Is there a gap in a chain that penalizes one entangled pair state?

Each site of an infinite chain has the states |0⟩, |1⟩, |2⟩, |3⟩, and H = Σhᵢ, where hᵢ acts on 2 consecutive sites as P₁, the projector on
P₁: 3|03⟩ + 2|12⟩ + |20⟩ + 3|31⟩
Bound Δ, the infimum of the positive spectrum over all finite defects and domain walls between zero-energy states.

All bounds are rounded outwards (lower ones down, upper ones up). The percentage after “at least” comes from the printed bounds, and is rounded down.

The moves conserve the count N(2) + N(3). Up to period 3, the repeating patterns on which no term acts are 0, 1, 2, 3, 01, 23, 001, 011, 013, 021, 023, 132, 223 and 233.

Upper bounds. H maps a finite defect in such patterns only to other shapes and positions of it, and any positive level among these is at least Δ (z is the Bloch phase per step, tried at ±1). A search of hundreds of defects for low levels gave these examples:
- …111 2 000…, …111 03 000… and …111 31 000… form a closed class, which travels in steps of 1. On it 23H = [[5+2z+2z⁻¹,6+3z⁻¹,6+3z⁻¹], [6+3z,9,9], [6+3z,9,9]]. At z = −1 there are 2 zero modes, and the next level is 19/23.
- …222 0 333…, …222 12 333… and …222 31 333… form a closed class, which travels in steps of 1. On it 23H = [[10+3z+3z⁻¹,2+6z⁻¹,3+9z⁻¹], [2+6z,4,6], [3+9z,6,9]]. At z = −1 there are 2 zero modes, and the next level is 17/23.
- …000 3 111…, …000 12 111… and …000 20 111… form a closed class, which travels in steps of 1. On it 23H = [[18+9z+9z⁻¹,6+6z⁻¹,3+3z⁻¹], [6+6z,4,2], [3+3z,2,1]]. At z = −1 there are 2 zero modes, and the next level is 5/23.

On 3 sites, h₁+h₂ splits the strings on which it acts into connected classes:
003 012 020 031 121 201 311: [[9,6,3,9,0,0,0], [6,4,2,6,0,0,0], [3,2,1,3,0,0,0], [9,6,3,18,6,3,9], [0,0,0,6,4,2,6], [0,0,0,3,2,1,3], [0,0,0,9,6,3,9]]/23, eigenvalues 0 (×5), 14/23, 32/23
030 103 112 120 131 200 310: [[9,0,0,6,0,3,9], [0,9,6,3,9,0,0], [0,6,4,2,6,0,0], [6,3,2,5,3,2,6], [0,9,6,3,9,0,0], [3,0,0,2,0,1,3], [9,0,0,6,0,3,9]]/23, eigenvalues 0 (×5), 21/23, 25/23
032 122 202 303 312 320 331: [[9,6,3,0,9,0,0], [6,4,2,0,6,0,0], [3,2,1,0,3,0,0], [0,0,0,9,6,3,9], [9,6,3,6,13,2,6], [0,0,0,3,2,1,3], [0,0,0,9,6,3,9]]/23, eigenvalues 0 (×5), 17/23, 29/23
033 123 203 212 220 231 313: [[9,6,3,0,0,0,9], [6,4,2,0,0,0,6], [3,2,10,6,3,9,3], [0,0,6,4,2,6,0], [0,0,3,2,1,3,0], [0,0,9,6,3,9,0], [9,6,3,0,0,0,9]]/23, eigenvalues 0 (×5), 20/23, 26/23

Lower bounds. Let εₘ be the least nonzero level of m consecutive terms with open ends. Terms more than 1 apart commute, so their products are ≥ 0, and ‖h‖ ≤ 1. Squaring the block and adding its translates, as Knabe did, then gives Δ ≥ (mεₘ − 1)/(m − 1). A semidefinite program also finds a γ for which H² − γH splits into positive m-term pieces and positive distant products, so Δ ≥ γ.
m | largest matrix | εₘ ≥ | in the class of | Knabe | unknowns in the program | γ | seconds
2 | 7 | 14/23 | 003 | 5/23 | 1 | 5/23 | 0.02
3 | 28 | 0.4466 | 0003 | 0.1699 | – | not run | 0.02
4 | 58 | 0.3668 | 00003 | 0.155 | – | not run | 0.07
5 | 232 | 0.3222 | 000003 | 0.152 | – | not run | 0.3

A short certificate, checked exactly, is M = {h₁,h₂} + (9/23)h₁ + (9/23)h₂ ≥ 0, with h² = h. The anticommutators have total weight 1 at distance 1, as in H², and farther terms commute and have products ≥ 0. So the translates of M add up to at most H² − (5/23)H, and Δ ≥ 5/23. On each class of connected states on which a term acts, M is
003 012 020 031 121 201 311: eigenvalues 0 (×6), 576/529
030 103 112 120 131 200 310: eigenvalues 0 (×5), 147/529, 275/529
032 122 202 303 312 320 331: eigenvalues 0 (×5), 51/529, 435/529
033 123 203 212 220 231 313: eigenvalues 0 (×5), 120/529, 312/529

The certificate meets the last defect's level, so Δ = 5/23 exactly. The level ε₅ exceeds Δ by at least 48%.